21 + 2 unequal charges on the sphere S² with the Coulomb repulsion 1/r

23 classical particles lie on the unit sphere in ℝ³: 21 of kind A with charge q = 1 and 2 of kind B with charge q = 2. A pair at chord distance r has the energy qq′ times 1/r. Enclose the lowest total energy E₀.

Bounds are rounded outwards (lower ones down, upper ones up). Unless stated otherwise, gaps come from the printed bounds.

With t = x·y = 1 − r²/2, two unit charges have f(t) = 1/(2 − 2t)^(1/2). The zonal polynomials of S² are P₁ = t, P₂ = (3t² − 1)/2, P₃ = (5t³ − 3t)/2, P₄ = (35t⁴ − 30t² + 3)/8, … By the addition theorem, Σ_ij z_i z_j P_k(t_ij) ≥ 0 for any weights z.

First take z = q. Then any h = Σ c_k P_k ≤ f with c₁, c₂, … ≥ 0 gives E₀ ≥ [625c₀ − 29h(1)]/2, as Σq = 25 and Σq² = 29. That is the Delsarte–Yudin problem for M = 625/29 ≈ 21.552 equal particles. If their low multipoles vanished, a particle's partners would have Σ t^j = M⟨t^j⟩ − 1, with the uniform average ⟨t^j⟩, that is −1, 6.1839, −1, 3.3103, −1, 2.0788, … The best h of degree m touches f at the nodes t of their Gauss or Radau rule, with weights w, and proves 14.5 Σ w f. The table skips some m, and uses the unrounded t and w.
m | t (w) | f(t) | lower bound
1 | −0.049 (20.55) | 0.6905 | 205.7
2 | −1 (5.1), 0.265 (15.45) | 0.5000, 0.8249 | 221.7
3 | −0.603 (10.12), 0.489 (10.43) | 0.5584, 0.9896 | 231.63
4 | −1 (2.22), −0.341 (10.28), 0.587 (8.05) | 0.5000, 0.6106, 1.100 | 235.52
5 | −0.797 (5.4), −0.092 (8.81), 0.650 (6.34) | 0.5275, 0.6766, 1.195 | 237.60
7 | −0.921 (2.27), −0.548 (5.67), 0.070 (7.16), 0.679 (5.45) | 0.5101, 0.5683, 0.7332, 1.249 | 238.324

A single h touches f at the same t for all pairs, whatever their charges. Instead give pairs of the kinds a and b their own h_ab = c_ab + Σ G_k[a, b] P_k ≤ f. If the matrices G_k are positive semidefinite, each multipole term T_k = ½ Σ_ij q_i q_j G_k[a_i, a_j] P_k(t_ij) is nonnegative, and E is a constant plus Σ_pairs qq′(f − h_ab) + Σ T_k. A certificate of degree 4, checked in interval arithmetic, is
h_AA = 0.8491 + 0.589 P₁ + 0.361 P₂ + 0.194 P₃ + 0.072 P₄
h_AB = 0.8408 + 0.555 P₁ + 0.317 P₂ + 0.15 P₃ + 0.046 P₄
h_BB = 0.8299 + 0.523 P₁ + 0.279 P₂ + 0.116 P₃ + 0.03 P₄
The G_k pass an exact positivity test, with determinants 2.2×10⁻⁵, 0.00023, 4.0×10⁻⁶, 4.4×10⁻⁵. The constant is qq′c_ab for each pair, less ½q² Σ_k G_k[a, a] for each particle:
E₀ ≥ 210 × 0.8491 + 84 × 0.8408 + 4 × 0.8299 − 10.5 × 1.216 − 4 × 0.948 = 235.6978.

Semidefinite programs give the best certificates. The middle columns are the dual optimum's nearest shell with at least 0.05 partners, as t (partners), and are uncertified.
degree | A around A | A around B | B around B | lower bound | seconds
1 | −0.035 (20) | −0.078 (21) | −0.124 (1) | 205.8 | 0.08
2 | 0.284 (15.11) | 0.222 (15.39) | 0.156 (1) | 221.8 | 0.1
4 | 0.613 (7.81) | 0.519 (8.35) | 0.413 (0.55) | 235.77 | 0.2
6 | 0.71 (5.13) | 0.578 (7.31) | −0.947 (0.86) | 238.723 | 0.3
8 | 0.717 (4.86) | 0.613 (6.33) | −0.705 (0.14) | 238.966 | 0.4
13 | 0.72 (4.77) | 0.609 (6.45) | −0.194 (0.18) | 238.987 | 0.7
22 | 0.72 (4.76) | 0.609 (6.45) | −0.201 (0.19) | 238.988 | 1.0

The best of 800 numerical descents (point group C2v) has its nearest pairs in these ranges (up to four in a row).
pairs | t (partners) | energy of all such pairs
A around A | 0.75 to 0.63 (4.67), 0.37 to 0.28 (1.52), 0.22 to 0.1 (3.24), 0.03 to −0.09 (1.9) | 171.326
A around B | 0.66 to 0.59 (5), 0.49 (2), −0.01 to −0.02 (5), −0.22 (2) | 65.182
B around B | −0.14 (1) | 2.652
So 238.988 ≤ E₀ ≤ 239.160. Relative to the correlation energy (the 58.84 saved over random positions), the gap is 1.4% with a single h of degree 7, and with matrices 57% at degree 1, 30% at 2, 5.8% at 4, 0.74% at 6, 0.33% at 8, 0.29% at 13 and 0.29% at 22.

From unrounded values, the last gap comes from f − h on AA pairs (36%), f − h on AB pairs (17%), T₁₀ (10%), T₁₁ (7%) and other terms, each no larger (30% in all). In the degree-22 certificate, the top eigenvectors of G₁, G₂, …, times the charges, weight a B 1.83, 1.66, 1.44, 1.15, 0.8, 0.32, −0.5 times as much as an A, against the charge ratio 2.